A particle in a floor plan of ten rectangles

· · · A ·
B C D E F
G H I · J

The columns are 3, 2, 3, 2 and 2 wide, and the rows, from the top, 2, 2 and 1 high. Bound the lowest eigenvalue λ of the continuum −∇² in the lettered region, with ψ = 0 on its walls. Then bound the probabilities of some well-occupied rectangles.

Bounds, including those on probabilities, are rounded outwards (lower ones down, upper ones up). Gaps and the probabilities' ranges come from the printed bounds.

Enlarging the region lowers λ, so the enclosing 12×5 box gives λ ≥ π²(1/144 + 1/25) ≥ 0.4633. Rounding it into a disc of the same area 38 also lowers it (Faber–Krahn), so λ ≥ 2.4048²π/38 ≥ 0.4781. Along a wall-to-wall chord of length ℓ, the kinetic energy is at least π²/ℓ² per unit probability. Summed over the axis-parallel chords through a point, 1/ℓ² is 1/144 + 1/16 = 5/72 in E; 1/144 + 1/9 = 17/144 in B, C, D and F; 1/64 + 1/9 = 73/576 in G, H and I; 1/16 + 1/4 = 5/16 in A; 1/9 + 1/4 = 13/36 in J. So λ ≥ 5π²/72 ≥ 0.6853.

The inscribed 8×3 rectangle BCDGHI gives λ ≤ 73π²/576 ≤ 1.251. A better trial state mixes the normalized ground states of two rectangles, each extended by zero: u₁ on BCDGHI (8×3, level 1.251) and u₂ on BCDEF (12×2, level 2.536). Where they overlap, (∫uᵢuⱼ, ∫∇uᵢ·∇uⱼ) is (0.656, 0.765) for u₁u₂. These are rounded to the safe side, and ψ = 25u₁ + u₂ has ∫ψ² ≥ 658.8 and ∫|∇ψ|² ≤ 822.661, so λ ≤ 1.249.

Hersch's method gives each shared edge its own number p, and adds p∫ψ² over that edge to the energy on one side and −p∫ψ² on the other, which changes nothing in total. Each rectangle then separates into intervals with these Robin coefficients at their ends (∞ at walls), and λ is at least the lowest rectangle's level. The table gives each interval's two coefficients and its ground state, with rounded constants and coordinates measured within the rectangle, and adds up the exact levels, each rounded down.

rectangle | x ends: ground state | y ends: ground state | level ≥
A | (∞, ∞): sin(πx/2) | (−1.14, ∞): sinh(1.11(2−y)) | 2.467 − 1.241 = 1.226
B | (∞, −0.21): sin(0.339x) | (0.61, ∞): sin(1.05(2−y)) | 0.114 + 1.099 = 1.213
C | (0.21, 0.07): cos(0.360x − 0.53) | (0.58, ∞): sin(1.04(2−y)) | 0.129 + 1.081 = 1.210
D | (−0.07, 0.44): sin(0.258(3−x) + 0.53) | (0.68, ∞): sin(1.07(2−y)) | 0.066 + 1.142 = 1.208
E | (−0.44, 0.66): sinh(0.398(2−x) + 0.70) | (∞, 1.14): sin(1.17y) | −0.159 + 1.371 = 1.212
F | (−0.66, ∞): sinh(0.506(2−x)) | (1.38, ∞): sin(1.21(2−y)) | −0.256 + 1.465 = 1.209
G | (∞, −0.19): sin(0.363x) | (∞, −0.61): sin(1.04y) | 0.131 + 1.082 = 1.213
H | (0.19, −0.05): cos(0.235x − 0.68) | (∞, −0.58): sin(1.08y) | 0.055 + 1.159 = 1.214
I | (0.05, ∞): sin(0.554(3−x)) | (∞, −0.68): sin(0.949y) | 0.306 + 0.900 = 1.206
J | (∞, ∞): sin(πx/2) | (∞, −1.38): sinh(1.11y) | 2.467 − 1.231 = 1.236

Hence λ ≥ 1.206, set by I. Subdividing tightens this. Each row below uses the optimal p on its grid for the lower bound, and Rayleigh–Ritz with piecewise biquadratic functions for the upper one. Graded parts grow as 1:3:5:… from both ends.

parts per side | numbers p | functions | lower | upper | gap/upper | time
1 | 11 | 23 | 1.211 | 1.246 | 2.8% | 7 ms
2 equal | 62 | 125 | 1.222 | 1.236 | 1.1% | 10 ms
4 equal | 284 | 569 | 1.2287 | 1.2337 | 0.41% | 30 ms
8 equal | 1208 | 2417 | 1.2311 | 1.2333 | 0.18% | 0.1 s
8 graded | 1208 | 2417 | 1.23214 | 1.23313 | 0.080% | 80 ms
16 graded | 4976 | 9953 | 1.23279 | 1.23308 | 0.024% | 0.5 s

The certificate's 1.206 closes 95% of the gap between the chords' 0.6853 and the upper bound 1.23308.

Add a potential ±v where the ground state has probability P. As a trial state it gives λ(±v) ≤ λ ± vP, so with λ ≤ 1.23308, Hersch's lower bounds on λ(+v) and λ(−v) confine P.

place | v | λ(+v) ≥ | λ(−v) ≥ | proved range of P | best trial state
C | 0.05 | 1.25006 | 1.21458 | 33.9% to 37.0% | 35.6%
D | 0.05 | 1.24529 | 1.21866 | 24.4% to 28.9% | 26.5%
B | 0.05 | 1.24113 | 1.22318 | 16.1% to 19.8% | 18.0%
H | 0.2 | 1.24922 | 1.21471 | 8.0% to 9.2% | 8.6%